Nucleation of superconductivity at a surface in a reversing magnetic field

The linearized Ginzburg–Landau operator H = −∂²/∂x² + (−i∂/∂y − A(x))² acts in the continuum half-plane, with ∂ψ/∂x = ½ψ at x = 0. The field B = A′ is −2 for 0 < x < 1, −1 for 1 < x < 2.5 and 1 for x > 2.5, and A(0) = 0. Enclose E, the bottom of the spectrum.

Bounds are rounded outwards (lower ones down, upper ones up), and the least values of G and the parabolas' minima are rounded down. Gaps come from the printed numbers.

Here A = −2x, −x − 1 and x − 6 in turn. For ψ = e^(iky)f(x), the potential for f is (A − k)², with lowest level E(k).

From above, take f = 5x − x² on 0 < x < 5, and 0 elsewhere.
x | ∫f² | ∫f′² | ∫Af² | ∫A²f²
0 to 1 | 181/30 | 49/3 | −53/6 | 292/21
1 to 2.5 | 921/20 | 9/2 | −83937/640 | 1708449/4480
2.5 to 5 | 625/12 | 125/6 | −18125/128 | 358125/896
The best k is ⟨A⟩ ≈ −2.70323, with energy 0.40000 + 7.63150 − 7.30745, so E ≤ 0.725.

At k = −2.8, for any continuous F, expanding ∫(f′ + Ff)² ≥ 0 bounds E(k) by the least of G = F′ − F² + (A + 2.8)².
x | F | G | least
0 to 0.25 | −0.5 − 3.12x | 4.47 − 14.32x − 5.7344x² | 0.531
0.25 to 0.5 | −1.12 − 0.64x | 5.9456 − 12.6336x + 3.5904x² | 0.526
0.5 to 0.75 | −1.72 + 0.56x | 5.4416 − 9.2736x + 3.6864x² | 0.560
0.75 to 1 | −2.05 + x | 4.6375 − 7.1x + 3x² | 0.537
1 to 1.25 | −2.05 + x | 0.0375 + 0.5x | 0.537
1.25 to 1.5 | −1.9 + 0.88x | 0.51 − 0.256x + 0.2256x² | 0.542
1.5 to 1.75 | −1.72 + 0.76x | 1.0416 − 0.9856x + 0.4224x² | 0.513
1.75 to 2 | −1.58 + 0.68x | 1.4236 − 1.4512x + 0.5376x² | 0.530
2 to 2.25 | −1.26 + 0.52x | 2.1724 − 2.2896x + 0.7296x² | 0.511
2.25 to 2.5 | −0.81 + 0.32x | 2.9039 − 3.0816x + 0.8976x² | 0.514
2.5 to 2.75 | −0.81 + 0.32x | 9.9039 − 5.8816x + 0.8976x² | 0.517
2.75 to 3 | −1.36 + 0.52x | 8.9104 − 4.9856x + 0.7296x² | 0.520
3 to 3.25 | −1.72 + 0.64x | 7.9216 − 4.1984x + 0.5904x² | 0.512
3.25 to 3.5 | −1.98 + 0.72x | 7.0396 − 3.5488x + 0.4816x² | 0.518
3.5 to 3.75 | −2.12 + 0.76x | 6.5056 − 3.1776x + 0.4224x² | 0.529
3.75 to 4 | −2.12 + 0.76x | 6.5056 − 3.1776x + 0.4224x² | 0.529
above 4 | −2.68 + 0.9x | 3.9576 − 1.576x + 0.19x² | 0.689
The boundary term has the right sign, as F(0) = −0.5 ≥ −0.5, so E(−2.8) ≥ 0.511, against an uncertified estimate of 0.618.

Outside −6 ≤ k ≤ 2.5, |A − k| ≥ 2.5 for 0 ≤ x ≤ 2.5. Any zero of A − k then has 2.5 magnetic lengths of uniform field on each side. Cut out with Neumann ends, that oscillator starts above 0.98|B|, and the potential is higher everywhere else, so E(k) ≥ 0.98. In between, E(k) − k² is a minimum of functions linear in k, so it's concave and lies above its chords. Fine step potentials bound E(k) at each node:
k | E(k) ≥ | parabola below E back to the last node (rounded) | its minimum
−6 | 9.467 | – | –
−3 | 0.655 | k² + 6.06267k + 9.84300 | 0.654 at −3.03
−2.8 | 0.617 | k² + 5.6100k + 8.4850 | 0.616 at −2.81
−2.6 | 0.630 | k² + 5.4650k + 8.0790 | 0.612 at −2.73
−2.1 | 0.808 | k² + 5.0560k + 7.0156 | 0.624 at −2.53
−1.6 | 0.971 | k² + 4.0260k + 4.8526 | 0.800 at −2.01
−1 | 0.999 | k² + 2.6467k + 2.6457 | 0.894 at −1.32
−0.2 | 0.999 | k² + 1.2000k + 1.1990 | 0.839 at −0.60
0.7 | 0.999 | k² − 0.5000k + 0.8590 | 0.796 at 0.25
1.6 | 0.999 | k² − 2.3000k + 2.1190 | 0.796 at 1.15
2.5 | 0.999 | k² − 4.1000k + 4.9990 | 0.796 at 2.05
The weakest stretch, −2.8 to −2.6, gives E ≥ 0.612.

Finite elements at k = −2.755 give E ≤ 0.61676. Adding nodes where the bound is weakest, with each E(k) bounded to five places:
nodes | weakest k | lower | gap/max abs(B) | seconds
2 | −1.25 | −14 | 7.3 | 0.4
4 | −2.65 | −1.8 | 1.2 | 0.8
7 | −0.15 | 0.27 | 0.17 | 1
11 | −2.73 | 0.6133 | 0.0017 | 2
13 | −2.75 | 0.61663 | 6.5e-5 | 2
With 13 nodes, the parabolas stay above the unrounded upper bound outside [−2.8, −2.73], so any minimizing k lies there.

At k = −2.755, ⟨x⟩ ≈ 2.59, ⟨(A − k)²⟩ ≈ 0.298 and E″ ≈ 1.2, and the regions hold 0.0343, 0.4320 and 0.5337 of the state (uncertified). The band dips at least 0.383 below the bulk Landau level 1.